Anharmonic zero-point energy of chlorodifluoroborane

In dimensionless normal coordinates q ∈ ℝ⁶, without rotational and Coriolis terms, model chlorodifluoroborane (SMILES FB(F)Cl) by H = Σωᵢ(pᵢ² + qᵢ²)/2 + V₃ + V₄ + 0.06Σqᵢ⁶, with pᵢ = −i∂ᵢ. In cm⁻¹, ω₁ = 1421 (B–F stretch), ω₂ = 1229 (stretch), ω₃ = 687 (B–Cl stretch), ω₄ = 596 (bend), ω₅ = 421 (bend) and ω₆ = 341 (bend), and

V₃ = −186q₁²q₂ − 51q₁²q₃ + 44q₁q₃q₆ + 22(q₁q₅q₆ + q₃q₄²) − 10q₂³ − 90q₂²q₃ + 19q₂q₃² − 30q₂q₃q₅ + 39q₂q₄² + 14q₂q₅² − 17q₃³ + 16q₃²q₅ − 18q₃q₅²,
V₄ = 4.4q₁⁴ + 17(q₁²q₂² + q₁²q₂q₃) − 1.5q₁²q₃² − 13q₁²q₄² − 3.7q₁²q₅² − 4.4q₁²q₆² + 0.5q₂⁴ + 6.4q₂²q₃² − 11q₂²q₄² − 1.1q₂²q₅² − 2q₂²q₆² + 0.69q₃⁴ − 2.1q₃²q₄² + 2.9q₃²q₅² − 0.73q₃²q₆² + 1.3q₄⁴ + 0.12q₅⁴ + q₅²q₆² + 0.23q₆⁴.

These are the leading terms, rounded, of a fit to B3LYP/def2-TZVPP gradients, and the sextic wall is added by hand. Bound the lowest eigenvalue E. All claims are about this model, not about experiment.

Bounds, including any figure marked "at least", are rounded outwards (lower ones down, upper ones up), and the threshold for t is rounded up. Widths and percentages come from the printed numbers.

The wall is needed. Without it, the potential along q = t(0, −1, 0, 1, 0, 0) is 912.5t² − 29t³ − 9.2t⁴, negative beyond t = 8.51, so a wave packet moved out there has arbitrarily low energy.

The harmonic ground state has energy 2347.5, plus ¾(4.4 + 0.5 + 0.69 + 1.3 + 0.12 + 0.23) + ¼(17 − 1.5 − 13 − 3.7 − 4.4 + 6.4 − 11 − 1.1 − 2 − 2.1 + 2.9 − 0.73 + 1) = 2.3725 from V₄ and 0.675 from the wall. So E ≤ 2350.5475. At second order, V₃'s mean slopes lower this by 72²/2458 + 94²/1374 + 8²/842 = 8.62, and its three-quantum states by 3.62 (2.12 from q₁²q₂). The result, 2338.31, is no bound.

For polynomials Wᵢ(q), ‖(∂ᵢ + Wᵢ)ψ‖² ≥ 0 says that pᵢ² ≥ ∂ᵢWᵢ − Wᵢ². So E ≥ L if the potential plus Σωᵢ(∂ᵢWᵢ − Wᵢ²)/2 − L is a sum of squares. A semidefinite program finds W and Gram matrices of sizes 36, 26, 14 and 8, which are then made exact and checked. The slack is the distance from L to the best upper bound, 2338.46, relative to the 12.1 by which the harmonic state lies above that.

terms in Wᵢ | coefficients | L | slack | time
linear | 17 | 1406.8 | 7700% | 700 ms
linear, and qᵢ², qᵢ³ | 26 | 2065.5 | 2260% | 500 ms
any quadratic (without qᵢ³) | 62 | 2021.0 | 2620% | 700 ms
cubic in qᵢ and one other mode | 102 | 2305.5 | 272% | 700 ms
any cubic | 174 | 2336.8 | 14% | 1.3 s

Ritz's method gives E ≤ 2342.05 with up to 2 quanta (28 states), 2338.48 with up to 4 quanta (210 states) and 2338.46 with up to 6 quanta (924 states). Up to 10 quanta change none of these digits.

The last certificate's largest terms are

W₁ ≈ q₁ − 0.096q₁q₂ − 0.035q₁q₃ + 0.016q₃q₆
W₂ ≈ 0.997q₂ − 0.06q₂q₃ − 0.048 − 0.039q₁²
W₃ ≈ 0.998q₃ − 0.112 − 0.025q₃² − 0.024q₂²
W₄ ≈ 0.996q₄ + 0.029q₂q₄ + 0.024q₃q₄ − 0.011q₁²q₄
W₅ ≈ 0.998q₅ − 0.023q₃q₅ − 0.023q₂q₃ + 0.019
W₆ ≈ 0.998q₆ + 0.03q₁q₃ + 0.027q₁q₂ + 0.01q₁q₅

To first order, −186q₁²q₂ calls for 2·(−186)/4071 = −0.091 as the coefficient of q₁q₂ in W₁; the optimum has −0.096. The dual program is a relaxation: it minimizes the energy over moments of q that obey just these inequalities. The next table gives the fall in L when one Wᵢ alone is kept linear, and uncertified moments for linear W / cubic W / the best Ritz state.

mode | loss | ⟨q⟩ | ⟨q²⟩ | ⟨q⁴⟩
1 (1421) | 130 | 0 | 0.961 / 0.508 / 0.507 | 55.31 / 0.65 / 0.77
2 (1229) | 100 | 0.014 / 0.058 / 0.058 | 0.863 / 0.512 / 0.510 | 32.11 / 0.72 / 0.78
3 (687) | 22 | 0.014 / 0.137 / 0.136 | 0.730 / 0.523 / 0.522 | 18.41 / 0.81 / 0.82
4 (596) | 4.3 | 0 | 1.127 / 0.505 / 0.504 | 61.07 / 0.78 / 0.76
5 (421) | 0.17 | 0.002 / −0.020 / −0.020 | 0.667 / 0.503 / 0.502 | 18.34 / 0.76 / 0.76
6 (341) | 0.22 | 0 | 0.780 / 0.504 / 0.503 | 32.29 / 0.76 / 0.76

Of the first row's slack, the second row (one-mode terms) removes 71%, and the fourth (those and pairs of modes) 96%. For this model of chlorodifluoroborane, 2336.8 ≤ E ≤ 2338.46, a width of 0.071% of E. The harmonic value 2347.5 is too high by at least 9.0, and the second-order one is not excluded. With the wall raised from 0.06, the same methods give [2338.3, 2339.9] (width 1.6) at 0.18 and [2341.6, 2344.7] (width 3.1) at 0.6.

Gaps and ratios use the printed bounds unless stated. Intermediate decimals and uncertified values are each rounded from full precision. The final lower bound is the row 'any cubic', and needs its whole certificate, not just the terms printed.